Counting the levels of a Coulomb potential with an exponential core

In the continuum in three dimensions, H = −½∇² + V(r) in atomic units, with V(r) = −1/r + 2e^(−0.5r). For E = −0.01, −0.02 and −0.04, limit the number N(ℓ) of levels below E with angular momentum ℓ, and the total Σ(2ℓ + 1)N(ℓ).

Limits and their constants are rounded outwards to the digits shown (lower ones down, upper ones up), before being turned into whole counts. The tables' limits and the percentages come from the printed numbers.

In t = ln r, N(ℓ) counts the levels of −d²/dt² − q below −λ², where λ = ℓ + ½ and q = r²(E − V)/0.5. At E = −0.01, q = 2r − 0.02r² − 4r²e^(−0.5r), which peaks at r ≈ 50 and vanishes at 0.707, 4.47 and 100. As q ≤ 50 ≤ 7.5², only ℓ ≤ 6 can count (Hardy). Each nodal interval needs its own share of ∫q₊^p dt, where q₊ = max(q, 0) (Bargmann for p = 1, otherwise Glaser–Martin–Grosse–Thirring):
∫q₊ dt ≈ 86.338, times 1/2, gives N ≤ 43.17/λ
∫q₊² dt ≈ 3184.6, times 3/16, gives N ≤ 597.2/λ³
∫q₊⁴ dt ≈ 5667300, times 945/8192, gives N ≤ 653800/λ⁷
Solvable wells in t, with y ∝ r^b, give both limits. Morse's c + A(2y − y²) has ⌈(√A − √(λ² − c))/|b| − ½⌉ levels. A negative count means none. Interval arithmetic proves:
(a) Aimed at ℓ = 0, y = r/50 allows q ≥ −10.27 + 60(2y − y²), so N ≥ ⌈7.245 − √(λ² + 10.27)⌉.
(b) Aimed at ℓ = 0, y = r/50 allows q ≤ 50(2y − y²), so N ≤ ⌈6.572 − λ⌉.
The table has the three integral limits that depend on λ, which are to be rounded down, and the lettered ones, which are to be rounded up. Then come the range that all the limits prove, and the true N from a validated node count.
ℓ | p=1 | p=2 | p=4 | (a) | (b) | proved | N
0 | 86.4 | 4780 | 83700000 | 4.001 | 6.08 | 5–7 | 5
1 | 28.8 | 177 | 38300 | 3.70 | 5.08 | 4–6 | 5
2 | 17.3 | 38.3 | 1080 | 3.18 | 4.08 | 4–5 | 4
3 | 12.4 | 13.93 | 102 | 2.49 | 3.08 | 3–4 | 3
4 | 9.60 | 6.56 | 17.5 | 1.72 | 2.08 | 2–3 | 3
5 | 7.85 | 3.59 | 4.30 | 0.87 | 1.08 | 1–2 | 2
6 | 6.65 | 2.18 | 1.34 | −0.01 | 0.08 | 0–1 | 1
The total, 123, is bracketed by 5 + 12 + 20 + 21 + 18 + 11 = 87 and 7 + 18 + 25 + 28 + 27 + 22 + 13 = 140. For ℓ ≤ 6, Bargmann alone allows 575, and all the integrals 439. Numerically, as λ rises from ½, N drops at λ ≈ 1.65, 3.33, 4.53, 5.57 and 6.57. These have Σλ ≈ 21.65 and Σλ³ ≈ 590.8, which are 50% and 99% of their Lieb–Thirring limits, 43.17 and 597.2.

At E = −0.02, q = 2r − 0.04r² − 4r²e^(−0.5r), which peaks at r ≈ 25 and vanishes at 0.699, 4.66 and 50.0. As q ≤ 25 ≤ 5.5², only ℓ ≤ 4 can count. The integrals are about 36.542, 699.38 and 326240, so N ≤ 18.28/λ, 131.2/λ³ and 37640/λ⁷.
(a) Aimed at ℓ = 3, y = r/25 allows q ≥ −13.01 + 38(2y − y²), so N ≥ ⌈5.664 − √(λ² + 13.01)⌉.
(b) Aimed at ℓ = 0, y = r/27 allows q ≥ −11.05 + 35(2y − y²), so N ≥ ⌈5.416 − √(λ² + 11.05)⌉.
(c) Aimed at ℓ = 0, y = r/25 allows q ≤ 25(2y − y²), so N ≤ ⌈4.500 − λ⌉.
ℓ | p=1 | p=2 | p=4 | (a) | (b) | (c) | proved | N
0 | 36.6 | 1050 | 4820000 | 2.02 | 2.05 | 4.00 | 3–4 | 3
1 | 12.2 | 38.9 | 2210 | 1.75 | 1.76 | 3.00 | 2–3 | 2
2 | 7.32 | 8.40 | 61.7 | 1.27 | 1.25 | 2.00 | 2 | 2
3 | 5.23 | 3.07 | 5.86 | 0.63 | 0.58 | 1.00 | 1 | 1
4 | 4.07 | 1.44 | 1.01 | −0.11 | −0.18 | 0.00 | 0 | 0
The total, 26, is bracketed by 3 + 6 + 10 + 7 = 26 and 4 + 9 + 10 + 7 = 30.

At E = −0.04, q = 2r − 0.08r² − 4r²e^(−0.5r), which peaks at r ≈ 14 and vanishes at 0.685, 5.10 and 25.0. As q ≤ 11.61 ≤ 3.5², only ℓ ≤ 2 can count. The integrals are about 12.0081, 103.54 and 10440, so N ≤ 6.005/λ, 19.42/λ³ and 1205/λ⁷.
Pöschl and Teller's c + Ay/(1 + y)² has ⌈(√(A + b²/4) − 2√(λ² − c))/b − ½⌉ levels.
(a) Aimed at ℓ = 2, y = r/14 allows q ≥ −18.4 + 30(2y − y²), so N ≥ ⌈4.977 − √(λ² + 18.4)⌉.
(b) Aimed at ℓ = 0, y = r/15 allows q ≥ −13.56 + 24(2y − y²), so N ≥ ⌈4.398 − √(λ² + 13.56)⌉.
(c) Aimed at ℓ = 2, y = (r/14)³ allows q ≤ 0.7 + 44y/(1 + y)², so N ≤ ⌈1.767 − 2√(λ² − 0.7)/3⌉ for λ² > 0.7.
(d) Aimed at ℓ = 0, y = r/13 allows q ≤ 0.01 + 12(2y − y²), so N ≤ ⌈2.965 − √(λ² − 0.01)⌉.
ℓ | p=1 | p=2 | p=4 | (a) | (b) | (c) | (d) | proved | N
0 | 12.1 | 156 | 155000 | 0.65 | 0.68 | none | 2.48 | 1–3 | 1
1 | 4.01 | 5.76 | 70.6 | 0.43 | 0.42 | 0.94 | 1.47 | 1 | 1
2 | 2.41 | 1.25 | 1.98 | 0.01 | −0.06 | 0.20 | 0.47 | 1 | 1
The total, 9, is bracketed by 1 + 3 + 5 = 9 and 3 + 3 + 5 = 11.